A bound from hypervirial identities for a sextic-plus-octic potential in three dimensions

(a) A particle in three dimensions has H = −∇² + V with V = 4r⁸ + r⁶/2 (ħ²/2m = 1). E₀ is its lowest energy with angular momentum ℓ = 3. Bound E₀ from below using only the relations between the moments of an eigenstate.
(b) As in (a), with V = 4r⁸ + 2r⁶.

Bounds are rounded outwards (lower ones down, upper ones up). Gaps and percentages come from the rounded numbers as printed.

(a) Writing ψ = r³Yf(r), with Y a spherical harmonic, makes f a radial function in 9 dimensions, with ∇²f = f″ + 8f′/r and weight r⁸.

In an eigenstate the commutator of H with rⁿ⁺¹ d/dr averages to zero. Eliminating f′² by the equation of motion leaves E⟨rⁿ⟩ = ⟨rⁿV + rⁿ⁺¹V′/(2n + 2)⟩ − (n(n − 7)(n + 7)/(4(n + 1)))⟨rⁿ⁻²⟩. A combination of these reads E⟨w⟩ = ⟨wU⟩, and if its weight w(r) is positive then E ≥ inf U.

Here
  n = 2: E⟨r²⟩ = ⟨28r¹⁰/3 + r⁸ + 15/2⟩
The weight w = r² gives wU = 28r¹⁰/3 + r⁸ + 15/2, and
  r²(U − 1515/128) = 28r¹⁰/3 + r⁸ − 1515r²/128 + 15/2 = (r² − 3/4)²(28r⁶/3 + 15r⁴ + 1045r²/72 + 40/3) + 197r⁶/72 ≥ 0
so E₀ ≥ 1515/128 > 11.8.

Upper bound. The mean energy of any trial state is at least E₀. The state f = e^(−ar²/2) has ⟨rⁿ⁺²⟩/⟨rⁿ⟩ = (n + 9)/(2a), and kinetic energy 9a/2. So ⟨H⟩ = 9a/2 + 19305/(4a⁴) + 1287/(16a³), which has a minimum near a = 5.40, and a = 5 gives E₀ ≤ 45/2 + 3861/500 + 1287/2000 = 61731/2000 < 30.9.

So 11.8 ≤ E₀ ≤ 30.9, a gap of 65% of the height above the bottom of the well. Numerically (uncertified) E₀ ≈ 29.27. On the same scale the lower bound misses it by 60%, and the upper by 5.6%.

(b) Here
  n = 2: E⟨r²⟩ = ⟨28r¹⁰/3 + 4r⁸ + 15/2⟩
The weight w = r² gives wU = 28r¹⁰/3 + 4r⁸ + 15/2, and
  r²(U − 3392/243) = 28r¹⁰/3 + 4r⁸ − 3392r²/243 + 15/2 = (r² − 2/3)²(28r⁶/3 + 148r⁴/9 + 160r²/9 + 1328/81) + 311/1458 ≥ 0
so E₀ ≥ 3392/243 > 13.9.

Upper bound. The state f = e^(−ar²/2) has ⟨rⁿ⁺²⟩/⟨rⁿ⟩ = (n + 9)/(2a), and kinetic energy 9a/2. So ⟨H⟩ = 9a/2 + 19305/(4a⁴) + 1287/(4a³), which has a minimum near a = 5.60, and a = 6 gives E₀ ≤ 27 + 715/192 + 143/96 = 6185/192 < 32.3.

A more flexible state does better. Take f = (1 + 9r²)φ with φ = e^(−15r²/4), so that f′/φ = 21r/2 − 135r³/2. Averaging over the normalized φ², ⟨rⁿ⁺²⟩/⟨rⁿ⟩ = (n + 9)/15, so ⟨r²⟩ = 3/5, ⟨r⁴⟩ = 11/25, ⟨r⁶⟩ = 143/375, ⟨r⁸⟩ = 143/375, ⟨r¹⁰⟩ = 2431/5625 and ⟨r¹²⟩ = 46189/84375. Then
  norm = ⟨81r⁴ + 18r² + 1⟩ = 891/25 + 54/5 + 1 = 1186/25
  kinetic = ⟨18225r⁶/4 − 2835r⁴/2 + 441r²/4⟩ = 34749/20 − 6237/10 + 1323/20 = 11799/10
  potential = ⟨324r¹² + 234r¹⁰ + 40r⁸ + 2r⁶⟩ = 554268/3125 + 63206/625 + 1144/75 + 286/375 = 920348/3125
and E₀ ≤ (11799/10 + 920348/3125)/(1186/25) < 31.1.

So 13.9 ≤ E₀ ≤ 31.1, a gap of 56% of the height above the bottom of the well. Numerically (uncertified) E₀ ≈ 30.78. On the same scale the lower bound misses it by 55%, and the upper bounds 32.3 and 31.1 by 4.9% and 1.0%.